Local energies for the quantum Fredrickson–Andersen model on a triangle with a tail

The bonds ⟨ij⟩ are 1–2, 1–3, 2–3, 3–4. Each site is 0 or 1 (excited, at energy δ), and at least one is excited. A site flips with amplitude −g times its number of excited neighbours. Enclose the lowest eigenvalue E₀ for
  (a) g = 1; δ = 4
  (b) g = 2 on sites 1, 2 and 1 elsewhere; δ = 4 on site 3 and 2 elsewhere
  (c) g = 1; δ = 2

Bounds are rounded outwards (lower ones down, upper ones up). Percentages come from the rounded numbers as printed.

(a) No off-diagonal element is positive, so by Perron–Frobenius some ground state is nonnegative and has every symmetry. Up to the site permutation (1 2), the amplitudes (with their weights) are ψ₁ on 1000 (2), ψ₂ on 0010 (1), ψ₃ on 0001 (1), ψ₄ on 1100 (1), ψ₅ on 1010 (2), ψ₆ on 1001 (2), ψ₇ on 0011 (1), ψ₈ on 1110 (1), ψ₉ on 1101 (1), ψ₁₀ on 1011 (2), ψ₁₁ on 1111 (1). The weight w counts the configurations that share an amplitude. H is symmetric for the squared norm Σ wψ², and ⟨H⟩ = Σ wψ(Hψ)/Σ wψ². On the amplitudes, H acts as
  (Hψ)₁ = 4ψ₁ − ψ₄ − ψ₅
  (Hψ)₂ = 4ψ₂ − 2ψ₅ − ψ₇
  (Hψ)₃ = 4ψ₃ − ψ₇
  (Hψ)₄ = −2ψ₁ + 8ψ₄ − 2ψ₈
  (Hψ)₅ = −ψ₁ − ψ₂ + 8ψ₅ − 2ψ₈ − ψ₁₀
  (Hψ)₆ = 8ψ₆ − ψ₉ − 2ψ₁₀
  (Hψ)₇ = −ψ₂ − ψ₃ + 8ψ₇ − 2ψ₁₀
  (Hψ)₈ = −2ψ₄ − 4ψ₅ + 12ψ₈ − ψ₁₁
  (Hψ)₉ = −2ψ₆ + 12ψ₉ − 3ψ₁₁
  (Hψ)₁₀ = −ψ₅ − 2ψ₆ − ψ₇ + 12ψ₁₀ − 2ψ₁₁
  (Hψ)₁₁ = −ψ₈ − 3ψ₉ − 4ψ₁₀ + 16ψ₁₁
The row sums are 2, 1, 3, 4, 3, 5, 4, 5, 7, 6, 8, so E₀ ≥ 1 (Gershgorin).

For any positive ψ, the lowest level is a weighted average of the entry-by-entry ratios Hψ/ψ, as the overlap of ψ with that nonnegative ground state shows. So the least ratio is a lower bound (Barta), while ⟨H⟩ is an upper bound. ψ = (4, 6, 2, 3, 3, 1, 2, 2, 1, 1, 1) gives Hψ = (10, 16, 6, 12, 9, 5, 6, 5, 7, 3, 7), with ratios of about 2.5, 2.67, 3, 4, 3, 5, 3, 2.5, 7, 3, 7. The least gives E₀ ≥ 5/2 = 2.5, and ⟨H⟩ = (80 + 96 + 12 + 36 + 54 + 10 + 12 + 10 + 7 + 6 + 7)/(32 + 36 + 4 + 9 + 18 + 2 + 4 + 4 + 1 + 2 + 1) = 330/113 ≤ 2.9204.

ψ = (10, 15, 4, 6, 7, 1, 5, 5, 1, 2, 2) gives Hψ = (27, 41, 11, 18, 19, 3, 17, 18, 4, 6, 16), with ratios of about 2.7, 2.73, 2.75, 3, 2.71, 3, 3.4, 3.6, 4, 3, 8. The least gives E₀ ≥ 27/10 = 2.7, and ⟨H⟩ = (540 + 615 + 44 + 108 + 266 + 6 + 85 + 90 + 4 + 24 + 32)/(200 + 225 + 16 + 36 + 98 + 2 + 25 + 25 + 1 + 8 + 4) = 907/320 ≤ 2.8344.

Hence 2.7 ≤ E₀ ≤ 2.8344, a gap of 12% of the trial energy's depth below the best unsymmetrized configuration (at 4). Numerically (uncertified) E₀ ≈ 2.8047, so the lower bound has 78% of the slack.

(b) Now
  (Hψ)₁ = 2ψ₁ − 2ψ₄ − ψ₅
  (Hψ)₂ = 4ψ₂ − 4ψ₅ − ψ₇
  (Hψ)₃ = 2ψ₃ − ψ₇
  (Hψ)₄ = −4ψ₁ + 4ψ₄ − 2ψ₈
  (Hψ)₅ = −ψ₁ − 2ψ₂ + 6ψ₅ − 4ψ₈ − ψ₁₀
  (Hψ)₆ = 4ψ₆ − 2ψ₉ − 2ψ₁₀
  (Hψ)₇ = −ψ₂ − ψ₃ + 6ψ₇ − 4ψ₁₀
  (Hψ)₈ = −2ψ₄ − 8ψ₅ + 8ψ₈ − ψ₁₁
  (Hψ)₉ = −4ψ₆ + 6ψ₉ − 3ψ₁₁
  (Hψ)₁₀ = −ψ₅ − 2ψ₆ − 2ψ₇ + 8ψ₁₀ − 4ψ₁₁
  (Hψ)₁₁ = −ψ₈ − 3ψ₉ − 8ψ₁₀ + 10ψ₁₁
The row sums are −1, −1, 1, −2, −2, 0, 0, −3, −1, −1, −2, so E₀ ≥ −3.

ψ = (3, 3, 1, 4, 4, 2, 2, 5, 3, 3, 4) gives Hψ = (−6, −6, 0, −6, −8, −4, −4, −4, −2, −4, 2), with ratios of about −2, −2, 0, −1.5, −2, −2, −2, −0.8, −0.67, −1.33, 0.5. The least gives E₀ ≥ −2, and ⟨H⟩ = (−36 − 18 − 24 − 64 − 16 − 8 − 20 − 6 − 24 + 8)/(18 + 9 + 1 + 16 + 32 + 8 + 4 + 25 + 9 + 18 + 16) = −4/3 ≤ −1.3333.

ψ = (14, 13, 2, 17, 16, 7, 7, 18, 8, 9, 10) gives Hψ = (−22, −19, −3, −24, −25, −6, −9, −28, −10, −12, −14), with ratios of about −1.57, −1.46, −1.5, −1.41, −1.56, −0.86, −1.29, −1.56, −1.25, −1.33, −1.4. The least gives E₀ ≥ −11/7 ≥ −1.5715, and ⟨H⟩ = (−616 − 247 − 6 − 408 − 800 − 84 − 63 − 504 − 80 − 216 − 140)/(392 + 169 + 4 + 289 + 512 + 98 + 49 + 324 + 64 + 162 + 100) = −452/309 ≤ −1.4627.

Hence −1.5715 ≤ E₀ ≤ −1.4627, a gap of 3.1% of the trial energy's depth below the best unsymmetrized configuration (at 2). Numerically E₀ ≈ −1.4761, so the lower bound has 88% of the slack.

(c) Now
  (Hψ)₁ = 2ψ₁ − ψ₄ − ψ₅
  (Hψ)₂ = 2ψ₂ − 2ψ₅ − ψ₇
  (Hψ)₃ = 2ψ₃ − ψ₇
  (Hψ)₄ = −2ψ₁ + 4ψ₄ − 2ψ₈
  (Hψ)₅ = −ψ₁ − ψ₂ + 4ψ₅ − 2ψ₈ − ψ₁₀
  (Hψ)₆ = 4ψ₆ − ψ₉ − 2ψ₁₀
  (Hψ)₇ = −ψ₂ − ψ₃ + 4ψ₇ − 2ψ₁₀
  (Hψ)₈ = −2ψ₄ − 4ψ₅ + 6ψ₈ − ψ₁₁
  (Hψ)₉ = −2ψ₆ + 6ψ₉ − 3ψ₁₁
  (Hψ)₁₀ = −ψ₅ − 2ψ₆ − ψ₇ + 6ψ₁₀ − 2ψ₁₁
  (Hψ)₁₁ = −ψ₈ − 3ψ₉ − 4ψ₁₀ + 8ψ₁₁
The row sums are 0, −1, 1, 0, −1, 1, 0, −1, 1, 0, 0, so E₀ ≥ −1.

ψ = (4, 5, 2, 4, 5, 2, 3, 5, 2, 3, 3) gives Hψ = (−1, −3, 1, −2, −2, 0, −1, −1, −1, 0, 1), with ratios of about −0.25, −0.6, 0.5, −0.5, −0.4, 0, −0.33, −0.2, −0.5, 0, 0.33. The least gives E₀ ≥ −3/5 = −0.6, and ⟨H⟩ = (−8 − 15 + 2 − 8 − 20 − 3 − 5 − 2 + 3)/(32 + 25 + 4 + 16 + 50 + 8 + 9 + 25 + 4 + 18 + 9) = −0.28.

ψ = (13, 17, 4, 14, 16, 5, 9, 16, 6, 8, 8) gives Hψ = (−4, −7, −1, −2, −6, −2, −1, −4, 2, −3, −2), with ratios of about −0.31, −0.41, −0.25, −0.14, −0.375, −0.4, −0.11, −0.25, 0.33, −0.375, −0.25. The least gives E₀ ≥ −7/17 ≥ −0.4118, and ⟨H⟩ = (−104 − 119 − 4 − 28 − 192 − 20 − 9 − 64 + 12 − 48 − 16)/(338 + 289 + 16 + 196 + 512 + 50 + 81 + 256 + 36 + 128 + 64) = −296/983 ≤ −0.3011.

Hence −0.4118 ≤ E₀ ≤ −0.3011, a gap of 4.8% of the trial energy's depth below the best unsymmetrized configuration (at 2). Numerically E₀ ≈ −0.3052, so the lower bound has 96% of the slack.